Random isotopes in a harmonic bcc lattice: the zero-point energy

Atoms of mass 1 (A) and 2 (B) on an infinite bcc lattice with A atoms at the corners of cubes and B atoms at their centres move in three dimensions. A spring along the unit vector d costs ½K(d·(x_i − x_j))², with K = 4 to first neighbours (4 springs per atom) and K = 1 to second neighbours (3 springs per atom). Independently, with probability 1/4, each A atom has its mass multiplied by 2.
Bound the quantum ground-state energy per atom, e, with ħ = 1.

Bounds and ranges, including those in percent, are rounded outwards (lower ends down, upper ends up). Gaps and other percentages come from the printed bounds.

Let ξ = 1 or 1/2 be the factor on an A atom's inverse mass, so that ξ_k = ⟨ξᵏ⟩ = 7/8, 13/16, 25/32, 49/64. With D the force-constant matrix in mass-weighted coordinates, e = ½ tr √D per atom. This is 4.373390 to 4.374513 if every ξ = 1, and 3.618549 to 3.619346 if every ξ = 1/2. It is jointly concave in the ξ's and, as a trace norm, jointly convex in their square roots. By Jensen's inequality, the uniform crystal with ξ = 7/8 gives e ≤ 4.20717, and that with ξ = 0.8589 ≤ ⟨√ξ⟩² gives e ≥ 4.18377. With Φ the force constants, D has the spectrum of D′ = √Φ M⁻¹ √Φ, which is linear in the ξ's. Raising one ξ lowers D′^(−1/2), and with it the slope of e in any other, so e is also concave in the probability. Two pure domains thus give e ≥ 3/4 × 4.373390 + 1/4 × 3.618549 ≥ 4.18467.

At most μ₀ = 3 modes per atom can have ω > 0. The moments μ_k = tr Dᵏ per atom are sums over closed walks on the atoms. Staying has the matrix weight Σ K ddᵀ/m, and stepping along a spring −K ddᵀ/m. Using one A atom j times brings a factor ξ_j:
μ₁ = 19/2 + 19ξ₁ = 209/8
μ₂ = 731/12 + 64ξ₁ + (722/3)ξ₂ + 3ξ₁² = 60433/192
μ₃ = 14231/36 + 624ξ₁ + 1216ξ₂ + 32ξ₁² + (27436/9)ξ₃ + 114ξ₁ξ₂ = 2543875/576
μ₄ = 1120787/432 + (49216/9)ξ₁ + 11904ξ₂ + (34688/27)ξ₁² + (184832/9)ξ₃ + (12032/9)ξ₁ξ₂ + (1042568/27)ξ₄ + (5776/3)ξ₁ξ₃ + (2897/3)ξ₂² + 6ξ₁²ξ₂ ≈ 66550.75

Now 2e sums ω over the modes, and μ_k sums ω²ᵏ. By Hölder's inequality, e ≤ ½√(μ₀μ₁) ≤ 4.4265 and e ≥ ½√(μ₁³/μ₂) ≥ 3.7632. Polynomials that are nonnegative for ω ≥ 0 and have no odd power beyond ω, summed over the modes, do better:
(ω − 2)²(ω − 4)²(ω² + 12ω + 44) = ω⁶ − 48ω⁴ + 1200ω² − 3456ω + 2816 ≥ 0, so 6912e ≤ 2816μ₀ + 1200μ₁ − 48μ₂ + μ₃, or e ≤ 4.2110.
ω(ω − 2)²(ω − 4)²(11ω³ + 132ω² + 556ω + 864) = 11ω⁸ − 456ω⁶ + 6576ω⁴ − 47360ω² + 55296ω ≥ 0, so 110592e ≥ 47360μ₁ − 6576μ₂ + 456μ₃ − 11μ₄, or e ≥ 4.0626.

Such polynomials with n double roots need the moments up to μ_2n, and the best roots are Gauss nodes. The moments are exact, from an expansion in the fluctuations of ξ with the listed number of terms.
n | μ_2n/μ_(2n−1) | terms | e ≥ | e ≤ | gap/upper bound | seconds from n − 1 to n
2 | 15.1 | 6199 | 4.103 | 4.210 | 2.5% | 0.02
3 | 16.0 | 53941 | 4.158 | 4.193 | 0.83% | 0.1
4 | 16.5 | 407903 | 4.1747 | 4.1883 | 0.32% | 1
5 | 16.7 | 2966503 | 4.18025 | 4.18688 | 0.16% | 10
The moments haven't caught up with the lower bound from uniform crystals, and 4.18467 ≤ e ≤ 4.18688.

The random mixture lies at most 0.053% above two pure domains. At other probabilities, with n = 4 or the domains for the lower bound:
probability | μ₁ | μ₂ | e ≥ | e ≤ | excess over domains
0.1 | 27.55 | 347.04 | 4.2979 (domains) | 4.3014 | at most 0.082%
0.5 | 23.75 | 12529/48 | 3.9959 (domains) | 3.9997 | at most 0.094%
0.75 | 21.375 | 39817/192 | 3.8072 (domains) | 3.8108 | at most 0.093%
0.9 | 19.95 | 175.24 | 3.6940 (domains) | 3.6973 | at most 0.089%